Quantum bond vibrations in a C₂₀H₁₆ skeleton with two six-membered rings and one eight-membered ring

In a Su–Schrieffer–Heeger model without Coulomb terms, 20 π electrons in all, each of spin ½, move on 20 carbon atoms, bonded along 1–2–3–4–5–6–7–8–9–10–11–12–13–14–9, 3–10, 12–15–16–17–18–19–20–15. The one-electron matrix h has −t on each of the 22 bonds, and each t is the coordinate of its own untruncated oscillator, with the potential (t − 1)²/κ and the quantum ω. In units of an unstrained bond's hopping, κ = 0.8 and ω = 0.2. Enclose the ground energy E, counted from the free oscillators' zero-point energy.

Bounds are rounded outwards (lower ones down, upper ones up), and both terms of a bond's energy are rounded so as to lower it. The tables' gaps come from the printed numbers.

At t = 1, det(x + h) = (x − 1)³(x + 1)³(x¹⁴ − 19x¹² + 142x¹⁰ − 529x⁸ + 1018x⁶ − 925x⁴ + 283x² − 4). The occupied Hückel levels are −2.404, −2.133, −1.791, −1.684, −1.439, −1.000, −1.000, −1.000, −0.738, −0.122, which before rounding give −26.620. A Lewis structure that doubles 1–2, 3–4, 5–6, 7–8, 9–14, 10–11, 12–13, 15–20, 16–17, 18–19, at t = 1.8, gives E ≤ −10·2.8 = −28.

At any geometry the electrons' energy is at least −tr|X|, with X = h − μ, and tr|X| ≤ tr(A + XA⁻¹X)/2 for every matrix A > 0. That is quadratic in the t's, so H lies above a set of softened harmonic oscillators. For μ = 0 and a diagonal A, each atom adds −A/2. A bond gains −ct², with c the mean of 1/A on its two atoms, and its ground energy is −c/(1 − κc) + (ω/2)(√(1 − κc) − 1).
A = 2.3, as in McClelland's bound, gives E ≥ −20·1.15 − 22(0.6667 + 0.0193) = −38.092. Better, take A = 1.7 on the one atom with one bond, 2.2 on the 14 atoms with two bonds and 2.6 on the five atoms with three bonds:
one bond of type 1–2: c = 195/374, 1 − κc = 109/187, energy −0.8945 − 0.0237
nine bonds of type 2–2: c = 5/11, 1 − κc = 7/11, energy −0.7143 − 0.0203
nine bonds of type 2–3: c = 60/143, 1 − κc = 95/143, energy −0.6316 − 0.0185
three bonds of type 3–3: c = 5/13, 1 − κc = 9/13, energy −0.5556 − 0.0168
So E ≥ −(1·1.7 + 14·2.2 + 5·2.6)/2 − 1·0.9182 − 9·0.7346 − 9·0.6501 − 3·0.5724 = −37.8477.

From above, relaxing the bonds to t = 1 + κp, with p the bond order, moves the levels to −3.48, −3.14, −2.70, −2.50, −2.07, −1.64, −1.54, −1.53, −1.16, −0.48, at an elastic cost of 6.995. From the unrounded levels, that determinant gives E ≤ −33.502, and mixing in states with one phonon and one electron–hole pair gives E ≤ −33.641 (40 ms). The unrounded levels' HOMO–LUMO gap goes from 0.244 to 0.969. The tables give upper minus lower bound relative to the upper bound's gain over Hückel, here 7.021. The choice A = |X|, with μ at the Fermi level, makes the inequality exact at one geometry. At the relaxed one its diagonal is 1.61, 2.08, 2.18, 1.87, 1.95, 1.91, 1.96, 1.90, 2.24, 2.24, 1.94, 2.27, 1.97, 1.99, 2.30, 1.99, 2.05, 2.02, 2.05, 1.99. The first two rows are worked above, and each later bound is a separate certificate with a full matrix A.
A | E ≥ | gap
a number | −38.092 | 63%
by number of bonds | −37.8477 | 60%
|X| with every t ≈ 1.48 | no bound: the oscillators are unstable | undefined
|X| at the relaxed geometry | −34.229 | 8.4%
optimized (10 ms) | −34.203 | 8.0%

At the relaxed geometry the comparison potential touches the true one and is convex, so for classical nuclei that geometry is the global minimum (to 10⁻⁶ in energy). The optimized A leaves frequencies of 0.39 to 0.83 times ω. Against the determinant it loses 0.701, 3.6% of that in the potential's minimum and 96.4% in zero-point energy, while the phonon admixture gains 0.139. Uncertified:
bonds | Hückel p | relaxed t | mean t in the lower bound
1–2 | 0.86 | 1.74 | 1.72
2–3 | 0.47 | 1.29 | 1.31
3–4 | 0.73 | 1.66 | 1.57
3–10 | 0.32 | 1.22 | 1.27
4–5 | 0.50 | 1.31 | 1.39
5–6 | 0.77 | 1.69 | 1.60
6–7 | 0.47 | 1.29 | 1.36
7–8 | 0.80 | 1.70 | 1.63
8–9 | 0.39 | 1.25 | 1.31
9–10 | 0.55 | 1.46 | 1.42
9–14 | 0.64 | 1.53 | 1.49
10–11 | 0.68 | 1.55 | 1.52
11–12 | 0.57 | 1.48 | 1.48
12–13 | 0.63 | 1.52 | 1.48
12–15 | 0.38 | 1.26 | 1.27
13–14 | 0.65 | 1.52 | 1.53
15–16, 15–20 | 0.61 | 1.50 | 1.49
16–17, 19–20 | 0.68 | 1.54 | 1.54
17–18, 18–19 | 0.66 | 1.53 | 1.52

one change | range of relaxed t | E ≥, relaxed A | E ≥, optimized A | E ≤ | gap
ω = 0.03 | as above | −33.612 | −33.611 | −33.525 | 1.2%
ω = 0.3 | as above | −34.592 | −34.534 | −33.701 | 12%
ω = 0.5 | as above | −35.318 | −35.165 | −33.808 | 19%
ω = 1 | as above | −37.132 | −36.614 | −34.024 | 35%
κ = 0.1 | 1.03 to 1.09 | −27.615 | −27.608 | −27.493 | 13%
κ = 0.2 | 1.06 to 1.18 | −28.588 | −28.573 | −28.366 | 12%
κ = 0.3 | 1.09 to 1.27 | −29.546 | −29.525 | −29.241 | 11%
κ = 1.2 | 1.31 to 2.13 | −37.938 | −37.910 | −37.197 | 6.7%
κ = 1.5 | 1.37 to 2.43 | unstable | −40.688 | −39.883 | 6.1%